A correlation in the Blume–Emery–Griffiths model on the diamond lattice

The infinite diamond lattice has sites A and B in each cell (x,y,z). The bonds are A–B, A–B(−1,0,0), A–B(0,−1,0), A–B(0,0,−1) and their translates, where a bare letter means cell 0. Each site has a spin σ = +1, 0 or −1. The Boltzmann weight has a factor (1/2)^(σᵢσⱼ) · (1/3)^(σᵢ²σⱼ²) for each bond. Bound ⟨σᵢσⱼ⟩ on sites A and B(−1,0,0), averaged over the lattice's symmetries, in any periodic Gibbs state.

Bounds are rounded outwards (lower ones down, upper ones up), and the gaps between them come from the printed numbers.

Averaging over lattice symmetries and reversing all spins keeps a state Gibbs. In a Gibbs state any finite set of free sites has Boltzmann probabilities given its boundary (the Dobrushin–Lanford–Ruelle equations), but the boundary's distribution is unknown. So any quantity's average lies between its least and greatest conditional mean, and terms that average to zero by symmetry may be added to it first. The tables give these conditional means, with one boundary state for each distinct row of means, and in each ⟨X⟩ is the wanted average.

Let site 0 = A be free, with the boundary 1 = B, 2 = B(−1,0,0), 3 = B(0,−1,0), 4 = B(0,0,−1). Take X = (σ₀σ₁ + σ₀σ₂ + σ₀σ₃ + σ₀σ₄)/4, Y = σ₀² and V = (σ₁² + σ₂² + σ₃² + σ₄²)/4. By symmetry ⟨Y⟩ = ⟨V⟩.
boundary | odds +:0:− | X | Y | V | X − (1/6)(Y − V)
++++ | 1:1296:256 | −0.164 | 0.165 | 1 | −0.025
+++0 | 1:216:64 | −0.168 | 65/281 | 3/4 | −0.082
+++− | 1:324:16 | −15/682 | 17/341 | 1 | 0.136
++00 | 1:36:16 | −15/106 | 17/53 | 1/2 | −71/636
++0− | 1:54:4 | −3/236 | 5/59 | 3/4 | 0.098
++−− | 1:81:1 | 0 | 2/83 | 1 | 0.163
+000 | 1:6:4 | −3/44 | 5/11 | 1/4 | −0.102
+00− | 1:9:1 | 0 | 2/11 | 1/2 | 0.053
0000 | 1:1:1 | 0 | 2/3 | 0 | −0.111
X − (1/6)(Y − V) is least at ++00, so ⟨X⟩ ≥ −71/636. X is greatest at ++−−, +00− and 0000, so ⟨X⟩ ≤ 0.

Let sites 0 = B(−1,0,0) and 1 = A be free, with the boundary 2 = A(−1,0,0), 3 = A(−1,1,0), 4 = A(−1,0,1), 5 = B, 6 = B(0,−1,0), 7 = B(0,0,−1). Take X = σ₀σ₁, Y = σ₀²σ₁², V = (σ₀²σ₂² + σ₀²σ₃² + σ₀²σ₄² + σ₁²σ₅² + σ₁²σ₆² + σ₁²σ₇²)/6 and W = (σ₀σ₂ + σ₀σ₃ + σ₀σ₄ + σ₁σ₅ + σ₁σ₆ + σ₁σ₇)/6. By symmetry ⟨Y⟩ = ⟨V⟩ and ⟨X⟩ = ⟨W⟩.
boundary | X | Y | V | W | X + (1/6)(Y − V) − (1/10)(X − W) | X + (8/9)(Y − V) + (9/14)(X − W)
++++++ | 0.008 | 0.010 | 0.196 | −0.189 | −0.043 | −0.031
+++++0 | 0.0084 | 0.0160 | 0.1842 | −0.1685 | −0.037 | −0.027
+++++− | −0.0002 | 0.0054 | 0.1458 | −0.1132 | −0.035 | −0.052
++++00 | −3/3425 | 0.0309 | 0.1520 | −0.1187 | −0.033 | −0.033
++++0− | −0.011 | 0.018 | 0.160 | −0.103 | −0.044 | −0.078
++++−− | −0.0097 | 0.0111 | 0.1507 | −0.1172 | −0.044 | −0.065
+++000 | −0.04236 | 0.07061 | 0.07767 | −0.07528 | −0.047 | −0.027
+++00− | −0.0543 | 0.0619 | 0.1685 | −0.1403 | −0.081 | −0.094
+++0−− | −0.046 | 0.048 | 0.205 | −0.192 | −0.087 | −0.092
+++−−− | −0.035 | 0.036 | 0.217 | −0.211 | −0.083 | −0.083
++0++0 | 0.0083 | 11/443 | 0.1744 | −0.1503 | −0.032 | −0.0227
++0++− | −0.0008 | 0.0079 | 0.1357 | −0.0961 | −0.032 | −0.053
++0+00 | −0.0048 | 0.0463 | 0.1457 | −0.1045 | −0.031 | −0.029
++0+0− | −0.015 | 85/3379 | 0.150 | −0.087 | −0.043 | −0.080
++0+−− | −0.013 | 70/4633 | 0.141 | −0.100 | −0.043 | −0.069
++0000 | −51/835 | 17/167 | 0.075 | −11/167 | −0.057 | −0.034
++000− | −60/817 | 70/817 | 131/817 | −0.127 | −0.091 | −0.105
++00−− | −0.06156 | 53/809 | 0.19497 | −0.17553 | −0.09453 | −0.103
++−++− | −3/4157 | 0.002 | 0.080 | −0.016 | −0.015 | −0.060
++−+00 | −0.004 | 49/3793 | 0.104 | −0.049 | −0.024 | −0.056
++−+0− | −0.004 | 25/3859 | 0.096 | −0.008 | −0.019 | −0.081
++−+−− | −0.003 | 19/5203 | 0.081 | −2/121 | −0.017 | −0.063
++−000 | −0.0146 | 25/1027 | 55/2054 | −0.0054 | −0.014 | −0.023
++−00− | −3/191 | 19/955 | 0.108 | −10/191 | −0.034 | −0.070
+00+00 | −3/125 | 49/625 | 0.122 | −41/625 | −0.035 | −0.036
+00+0− | −15/691 | 25/691 | 0.118 | −0.043 | −0.037 | −0.081
+00000 | −15/163 | 25/163 | 55/978 | −11/326 | −0.070 | −0.043
+0000− | −15/163 | 19/163 | 64/489 | −14/163 | −0.094 | −0.109
+0−+0− | −3/356 | 5/356 | 59/534 | 0 | −0.024 | −0.100
+0−000 | −3/92 | 5/92 | 11/276 | 0 | −0.027 | −0.041
000000 | −3/20 | 1/4 | 0 | 0 | −0.093 | −0.024
X + (1/6)(Y − V) − (1/10)(X − W) is least at ++00−−, so ⟨X⟩ ≥ −0.0946. X + (8/9)(Y − V) + (9/14)(X − W) is greatest at ++0++0, so ⟨X⟩ ≤ −0.0227.

Using every such identity gives a linear program for the boundary states' probabilities. Each row below adds one set of free sites, which replaces any that it contains. Gaps are relative to |⟨σᵢσⱼ⟩|, which is 0.0550 at the last row's midpoint.
region added | unknowns | ⟨σᵢσⱼ⟩ ≥ | ⟨σᵢσⱼ⟩ ≤ | gap | time
each single site | 9 | −0.112 | 0.000 | 204% | 0.03 s
B(−1,0,0), A | 52 | −0.091 | −0.038 | 96% | 0.03 s
B(0,−1,0), A(1,−1,0), A | 908 | −0.064 | −0.046 | 33% | 2 s

In row 2, the range is [−0.151, 0.009] from one region and its own symmetries alone, [−0.103, −0.021] with identities between single sites and [−0.091, −0.033] with those between pairs. With the weight (1/2)^(σᵢσⱼ) changed to w^(σᵢσⱼ), row 2 gives [−0.718, −0.078] at w = 1/5, [−0.238, −0.062] at w = 1/3, [−0.043, −0.019] at w = 2/3 and [−0.021, −0.010] at w = 4/5.